Local energies of the spin-½ Heisenberg two-leg ladder

Each cell n ∈ ℤ has spins aₙ and bₙ of length ½ (ħ = 1), and

H = Σₙ [aₙ·aₙ₊₁ + bₙ·bₙ₊₁ + 0.75 aₙ·bₙ].

Bound the ground-state energy per cell, e, by Barta's inequality with Jastrow functions.

Bounds are rounded outwards (lower ones down, upper ones and ⟨H⟩ up). Gaps come from the printed bounds.

Turning a₁, b₂, a₃, b₄, … by π about z leaves no positive off-diagonal element. The ground state is then nonnegative, so for any ψ > 0, e is an average of the local energy Hψ/ψ per cell over configurations, and at least its minimum. A pattern lists the sites in the order a₁, b₁, a₂, … and repeats.

For ψ = 1 the local energy is 0.6875 on ↑↑, −0.0625 on ↑↓, −0.6875 on ↑↑↑↓, −1.3125 on ↑↑↓↓, −2.0625 on ↑↓↓↑ and −67/48 on ↑↓↑↓↓↑, and a search of all patterns finds nothing lower than −2.0625.

For ψ = Πₙ u^(2 aᶻₙbᶻₙ) v^(2 bᶻₙaᶻₙ₊₁), lowering aᶻₙ and raising aᶻₙ₊₁ multiplies ψ by u^(−2bᶻₙ + 2bᶻₙ₊₁) v^(−2bᶻₙ₋₁ + 2bᶻₙ); lowering bᶻₙ and raising bᶻₙ₊₁, by u^(−2aᶻₙ + 2aᶻₙ₊₁) v^(−2aᶻₙ₊₁ + 2aᶻₙ₊₂); lowering aᶻₙ and raising bᶻₙ, by v^(−2bᶻₙ₋₁ + 2aᶻₙ₊₁) (with the values before the move).

pattern | local energy | at u = 11/9, v = 7/5
↑↑ | 0.6875 | 0.6875
↑↓ | 0.3125 − 0.375v² | −0.4225
↑↑↑↓ | −0.6875 | −0.6875
↑↑↓↓ | −0.3125 − u⁻²v² | −1.6246
↑↓↓↑ | −0.6875 − 0.375v⁻² − u²v⁻² | −1.6410
↑↑↓↑↑↓ | −23/48 − (1/3)(v² + u²) | −1.6304

Each piece of the local energy depends on at most five consecutive spins, so a configuration is a path through overlapping words, and the lowest is a cycle. The table shows a few, including the lowest from a search of them all, the pattern ↑↓↓↑, so e ≥ −1.6410.

For ψ = Πₙ u^(2 aᶻₙbᶻₙ) v^(2 (aᶻₙaᶻₙ₊₁ + bᶻₙbᶻₙ₊₁)), lowering aᶻₙ and raising aᶻₙ₊₁ multiplies ψ by u^(−2bᶻₙ + 2bᶻₙ₊₁) v^(−2aᶻₙ₋₁ + 2aᶻₙ₊₂); lowering bᶻₙ and raising bᶻₙ₊₁, by u^(−2aᶻₙ + 2aᶻₙ₊₁) v^(−2bᶻₙ₋₁ + 2bᶻₙ₊₂); lowering aᶻₙ and raising bᶻₙ, by v^(−2aᶻₙ₋₁ + 2bᶻₙ₋₁ − 2aᶻₙ₊₁ + 2bᶻₙ₊₁).

pattern | local energy | at u = 13/16, v = 3/4
↑↑ | 0.6875 | 0.6875
↑↓ | 0.3125 − 0.375v⁻⁴ | −0.8727
↑↑↑↓ | −0.1875 − 0.5v² | −0.4688
↑↑↓↓ | −0.3125 − u⁻²v² | −1.1646
↑↓↓↑ | −0.6875 − 0.375v⁴ − u²v² | −1.1775
↑↑↑↑↓↓↓↓ | 0.1875 − 0.5u⁻²v⁻² | −1.1590
↑↓↑↓↓↑↓↑ | −0.5625 − 0.5u²v⁻² | −1.1493

With words of seven spins, the search finds no cycle below the pattern ↑↓↓↑, so e ≥ −1.1775.

A matrix-product state of bond dimension 32 gives e ≤ −1.051. Each row below optimizes one factor for every product of z components of its type and of even degree. Distances count places in the order above. The factors printed above were simplified, so a row of the same type can do better. A gap is the distance to −1.051 as a fraction of |e| ≈ 1.051.

products | factors | e ≥ | gap | some lowest patterns | ⟨H⟩ in ψ | time
pairs, distance ≤ 1 | 2 | −1.635 | 56% | ↑↑↓↓, ↑↓↓↑, ↑↑↓↑↑↓ | −0.494 | 0.01 s
pairs, distance ≤ 2 | 4 | −1.164 | 11% | ↑↑↓↓, ↑↓↓↑, ↑↑↑↑↓↓↓↓ | −0.941 | 0.01 s
pairs, distance ≤ 3 | 6 | −1.163 | 11% | ↑↑↓↓, ↑↓↓↑, ↑↑↑↑↓↓↓↓ | −0.941 | 0.02 s
pairs, distance ≤ 4 | 8 | −1.156 | 10% | ↑↓, ↓↑, ↑↑↓↓ | −0.948 | 0.03 s
pairs, distance ≤ 5 | 10 | −1.156 | 10% | ↑↓, ↓↑, ↑↑↓↓ | −0.907 | 0.2 s
pairs, distance ≤ 6 | 12 | −1.124 | 6.9% | ↑↓, ↓↑, ↑↑↓↓ | not computed | 0.8 s
degree ≤ 4, distance ≤ 3 | 8 | −1.154 | 9.8% | ↑↑↓↓, ↑↓↓↑, ↑↑↑↑↓↓↓↓ | −0.950 | 0.02 s
degree ≤ 4, distance ≤ 4 | 16 | −1.137 | 8.2% | ↓↑, ↑↑↓↓, ↑↓↓↑ | −0.990 | 0.08 s

So local energies and that state give −1.124 ≤ e ≤ −1.051. The lower bound comes from the optimized factors of the row “pairs, distance ≤ 6”, by a separate certificate that is not printed. For comparison, locally translation-invariant density matrices on ten spins give e ≥ −1.072 (0.5 s), a gap of 0.021, which is 3.5 times narrower than the 0.073 of local energies. Altogether, with those density matrices, −1.072 ≤ e ≤ −1.051.